Cutting the anion of benzo[k]fluoranthene into fragments: lower bounds in the Hubbard model

The neutral parent is C₂₀H₁₂, with the SMILES C1=CC=C2C=C3C(=CC2=C1)C1=CC=CC2=C1C3=CC=C2. Its 20 carbons, numbered in that order, have one π orbital each, and the 24 bonds are 1–2–…–10, 11–12–…–20, 1–10, 4–9, 6–17, 7–11, 11–16 and 15–20. The Hamiltonian is H = −t Σ hᵢⱼ + U Σ nᵢ↑nᵢ↓, where hᵢⱼ = Σσ (c†ᵢσ cⱼσ + h.c.) hops along a bond. Here t = 1 and U = 6, so energies are in units of t.

We bound E₀, the lowest energy of this finite lattice model with 21 π electrons, using interacting pieces of at most six atoms.

Bounds are rounded outwards (lower ones down, upper ones up, after a tiny safety margin that can shift even round values). Gaps and percentages come from the printed numbers.

From above, the best determinant found gives −2.700 and a matrix-product state of bond dimension 300 gives E₀ ≤ −5.439, with a hopping energy of −18.9. For a lower bound, put xᵢ = nᵢ − 1 and qᵢ = xᵢ²/2. Since Σxᵢ = 1, the on-site terms equal 6Σqᵢ + 3, and any multiple μ(Σxᵢ − 1) can be subtracted. If H is cut into pieces, E₀ is at least the sum of their lowest eigenvalues, each taken over all electron numbers N and spins S (Anderson's bound).

Start with the bonds. Each term is shared equally among those of the 24 pieces that contain it. Here μ = 3, which leaves a constant of 6. Like pieces share a row.

piece | how many | N, S | energy ≥
−h₁₂ + 3(q₁ + q₂) − (3/2)(x₁ + x₂) | 7 | 2, 0 or 3, 1/2 | −1.0001
−h₃₄ + 3q₃ + 2q₄ − (3/2)x₃ − x₄ | 10 | 2, 0 | −1.1249
−h₄₉ + 2(q₄ + q₉) − (x₄ + x₉) | 7 | 2, 0 | −1.2361

So E₀ ≥ 6 − 7×1.0001 − 10×1.1249 − 7×1.2361 = −20.9024. The pieces' ground states disagree: ⟨q₄⟩ is 0.122 in {3, 4} but 0.138 in {4, 9} (the symmetry-averaged trial state has 0.094). Moving a little of a term to the piece where it contributes the higher energy raises the sum.

The next table tunes the shares, then adds a free-electron piece that spans the whole graph (its minimum is −Σ|one-electron levels|), and then lets overlapping pieces trade terms Sᵢ·Sⱼ, xᵢxⱼ and longer hops that cancel in the sum. Each entry has its own tuned μ.

pieces | how many | atoms in each | equal | tuned | free piece | trades | gap/hopping energy | seconds
bonds | 24 | 2 | −20.91 | −20.79 | −16.19 | −16.19 | 57% | 3.8
stars (an atom and its neighbours) | 20 | 3–4 | −10.44 | −8.76 | −8.76 | −8.65 | 17% | 6.0
connected triples | 36 | 3 | −12.38 | −11.14 | −11.07 | −10.84 | 29% | 8.2
pentagons and hexagons | 5 | 5–6 | −8.57 | −8.28 | −8.28 | −8.26 | 15% | 16
connected sets of four | 63 | 4 | −11.94 | −8.33 | −8.33 | −8.03 | 14% | 81
bonds with all their neighbours | 24 | 4–6 | −9.93 | −7.74 | −7.74 | −7.38 | 10% | 90

For the bonds with all their neighbours, the three steps remove 49%, 0% and 8% of the equal shares' gap. The connected sets of four end above the pentagons and hexagons, although the latter have up to six atoms.

Here is a whole certificate on the pentagons and hexagons, with the shares from the column “tuned” rounded. Here μ = 1.5, which leaves a constant of 4.5. Copies are images under the twofold symmetry of H. A piece's slack is its mean in the symmetry-averaged trial state less its bound.

piece | copies | N, S | energy ≥ | slack
−(h₁₂ + h₁,₁₀ + h₂₃ + h₃₄ + h₉,₁₀) − 0.6h₄₉ + 6(q₁ + q₂ + q₃ + q₁₀) + 2.8(q₄ + q₉) − 1.5(x₁ + x₂ + x₃ + x₁₀) − 1.1(x₄ + x₉) | 1 | 6, 0 | −2.835 | 0.481
−(h₄₅ + h₅₆ + h₇₈ + h₈₉) − 0.4h₄₉ − 0.3h₆₇ + 3.2(q₄ + q₉) + 6(q₅ + q₈) + 2.3(q₆ + q₇) − 0.4(x₄ + x₉) − 1.5(x₅ + x₈) − 0.8(x₆ + x₇) | 1 | 6, 0 | −2.674 | 0.652
−0.7h₆₇ − (h₆,₁₇ + h₇,₁₁) − 0.6(h₁₁,₁₆ + h₁₆,₁₇) + 3.7(q₆ + q₇) + 3.5(q₁₁ + q₁₇) + 2q₁₆ − 0.7(x₆ + x₇) − 0.6(x₁₁ + x₁₇) − 0.3x₁₆ | 1 | 6, 0 | −2.298 | 0.848
−(h₁₁,₁₂ + h₁₂,₁₃ + h₁₃,₁₄ + h₁₄,₁₅) − 0.4h₁₁,₁₆ − 0.5h₁₅,₁₆ + 2.5q₁₁ + 6(q₁₂ + q₁₃ + q₁₄) + 3q₁₅ + 2q₁₆ − 0.9x₁₁ − 1.5(x₁₂ + x₁₃ + x₁₄) − 0.75x₁₅ − 0.6x₁₆ | 2 | 6, 0 | −2.530 | 0.473

So E₀ ≥ 4.5 − 2.835 − 2.674 − 2.298 − 2×2.530 = −8.367. The slacks of all copies add up to 2.927, which is this certificate's gap up to rounding, and 32% of that lies in the piece on {11, 12, 13, 14, 15, 16} and its image. The best entry in the table of all the cuts gives −7.38 ≤ E₀ ≤ −5.439.